Concavity in a coupling for hard-core bosons on a ring of eight sites

The bonds ⟨ij⟩ are 1–2, 1–8, 2–3, 3–4, 4–5, 5–6, 6–7, 7–8. N bosons, at most one to a site, have H = Σ [V nᵢnⱼ − t(bᵢ†bⱼ + bⱼ†bᵢ)]. Bound the lowest eigenvalue E(V) over the whole range given, and at its midpoint the ground-state mean O of dH/dV, which is Σ nᵢnⱼ.
  (a) N = 5; t = 1; −6 ≤ V ≤ −2
  (b) N = 5; t = 1; 5 ≤ V ≤ 11
  (c) N = 5; t = 2; −4 ≤ V ≤ 2
  (d) N = 5; t = 1; 7 ≤ V ≤ 9

Bounds are rounded outwards (lower ones down, upper ones up). Percentages come from the rounded numbers as printed.

(a) No off-diagonal element is positive, so by Perron–Frobenius some ground state is nonnegative and has every symmetry. Up to the site permutations (1 2 3 4 5 6 7 8) and (1 3)(4 8)(5 7), the amplitudes (with their weights) are ψ₁ on 11111000 (8), ψ₂ on 11110100 (16), ψ₃ on 11101100 (16), ψ₄ on 11101010 (8), ψ₅ on 11011010 (8). The weight w counts the configurations that share an amplitude. H is symmetric for the squared norm Σ wψ², and ⟨H⟩ = Σ wψ(Hψ)/Σ wψ². On the amplitudes, H acts as
  (Hψ)₁ = 4Vψ₁ − 2ψ₂
  (Hψ)₂ = −ψ₁ + (−1 + 3V)ψ₂ − ψ₃ − ψ₄
  (Hψ)₃ = −ψ₂ + (−1 + 3V)ψ₃ − ψ₄ − ψ₅
  (Hψ)₄ = −2ψ₂ − 2ψ₃ + 2Vψ₄ − 2ψ₅
  (Hψ)₅ = −2ψ₃ − 2ψ₄ + (−2 + 2V)ψ₅

For any positive ψ, the lowest level is a weighted average of the entry-by-entry ratios Hψ/ψ, as the overlap of ψ with that nonnegative ground state shows. So the least ratio is a lower bound (Barta). Barta's bound at the two ends:
  at V = −6, ψ = (53, 11, 3, 3, 2) gives Hψ = (−1294, −268, −73, −68, −40) and E ≥ −1294/53 ≥ −24.42
  at V = −2, ψ = (1, 1, 1, 1, 1) gives Hψ = (−10, −10, −10, −10, −10) and E ≥ −10
A minimum of linear functions is concave, so in between E lies above the chord through these bounds: E ≥ −2.79 + 3.605V.

The trial state (14, 5, 2, 2, 1) gives
  E ≤ [−1120 − 1840 − 320 − 256 − 80 + (6272 + 1200 + 192 + 64 + 16)V]/(1568 + 400 + 64 + 32 + 8) = (−3616 + 7744V)/2072,
so −17.210 ≤ E(−4) ≤ −16.69. The midpoint's ground state is a trial state at both ends, so E(midpoint ± s) ≤ E(midpoint) ± sO. Thus (−10 + 16.69)/2 ≤ O ≤ (−16.69 + 24.42)/2, or 3.345 ≤ O ≤ 3.865. Numerically (uncertified) E(−4) ≈ −16.698 and O ≈ 3.740, so the range is 14% of |O|.

(b) Now
  (Hψ)₁ = 4Vψ₁ − 2ψ₂
  (Hψ)₂ = −ψ₁ + (−1 + 3V)ψ₂ − ψ₃ − ψ₄
  (Hψ)₃ = −ψ₂ + (−1 + 3V)ψ₃ − ψ₄ − ψ₅
  (Hψ)₄ = −2ψ₂ − 2ψ₃ + 2Vψ₄ − 2ψ₅
  (Hψ)₅ = −2ψ₃ − 2ψ₄ + (−2 + 2V)ψ₅

Barta's bound at the two ends:
  at V = 5, ψ = (1, 6, 11, 33, 47) gives Hψ = (8, 39, 68, 202, 288) and E ≥ 202/33 ≥ 6.12
  at V = 11, ψ = (1, 1, 2, 10, 15) gives Hψ = (42, 19, 38, 184, 276) and E ≥ 92/5 = 18.4
The chord gives E ≥ −4.11 + 2.046V, with its left end kept and its slope rounded down.

The trial state (0, 1, 2, 8, 12) gives
  E ≤ [−176 − 736 − 1920 − 4224 + (48 + 192 + 1024 + 2304)V]/(16 + 64 + 512 + 1152) = (−7056 + 3568V)/1744,
so 12.258 ≤ E(8) ≤ 12.33. The ends then give (18.4 − 12.33)/3 ≤ O ≤ (12.33 − 6.12)/3, or 2.023 ≤ O ≤ 2.070. Numerically E(8) ≈ 12.320 and O ≈ 2.044, so the range is 2.3% of |O|.

(c) Now
  (Hψ)₁ = 4Vψ₁ − 4ψ₂
  (Hψ)₂ = −2ψ₁ + (−2 + 3V)ψ₂ − 2ψ₃ − 2ψ₄
  (Hψ)₃ = −2ψ₂ + (−2 + 3V)ψ₃ − 2ψ₄ − 2ψ₅
  (Hψ)₄ = −4ψ₂ − 4ψ₃ + 2Vψ₄ − 4ψ₅
  (Hψ)₅ = −4ψ₃ − 4ψ₄ + (−4 + 2V)ψ₅

Barta's bound at the two ends:
  at V = −4, ψ = (1, 1, 1, 1, 1) gives Hψ = (−20, −20, −20, −20, −20) and E ≥ −20
  at V = 2, ψ = (6, 17, 26, 44, 56) gives Hψ = (−20, −84, −130, −220, −280) and E ≥ −5
The chord gives E ≥ −10 + 2.5V.

The trial state (3, 6, 8, 10, 12) gives
  E ≤ [−576 − 5184 − 9216 − 8320 − 11520 + (288 + 1728 + 3072 + 1600 + 2304)V]/(72 + 576 + 1024 + 800 + 1152) = (−34816 + 8992V)/3624,
so −12.500 ≤ E(−1) ≤ −12.08. The ends then give (−5 + 12.08)/3 ≤ O ≤ (−12.08 + 20)/3, or 2.360 ≤ O ≤ 2.640. Numerically E(−1) ≈ −12.090 and O ≈ 2.473, so the range is 11% of |O|.

(d) Now
  (Hψ)₁ = 4Vψ₁ − 2ψ₂
  (Hψ)₂ = −ψ₁ + (−1 + 3V)ψ₂ − ψ₃ − ψ₄
  (Hψ)₃ = −ψ₂ + (−1 + 3V)ψ₃ − ψ₄ − ψ₅
  (Hψ)₄ = −2ψ₂ − 2ψ₃ + 2Vψ₄ − 2ψ₅
  (Hψ)₅ = −2ψ₃ − 2ψ₄ + (−2 + 2V)ψ₅

Barta's bound at the two ends:
  at V = 7, ψ = (1, 5, 10, 37, 54) gives Hψ = (18, 52, 104, 380, 554) and E ≥ 277/27 ≥ 10.25
  at V = 9, ψ = (1, 4, 8, 35, 52) gives Hψ = (28, 60, 117, 502, 746) and E ≥ 502/35 ≥ 14.34
The chord gives E ≥ −4.065 + 2.045V.

The trial state (0, 1, 2, 8, 12) gives
  E ≤ [−176 − 736 − 1920 − 4224 + (48 + 192 + 1024 + 2304)V]/(16 + 64 + 512 + 1152) = (−7056 + 3568V)/1744,
so 12.295 ≤ E(8) ≤ 12.33. The ends then give (14.34 − 12.33) ≤ O ≤ (12.33 − 10.25), or 2.010 ≤ O ≤ 2.080. Numerically E(8) ≈ 12.320 and O ≈ 2.044, so the range is 3.4% of |O|.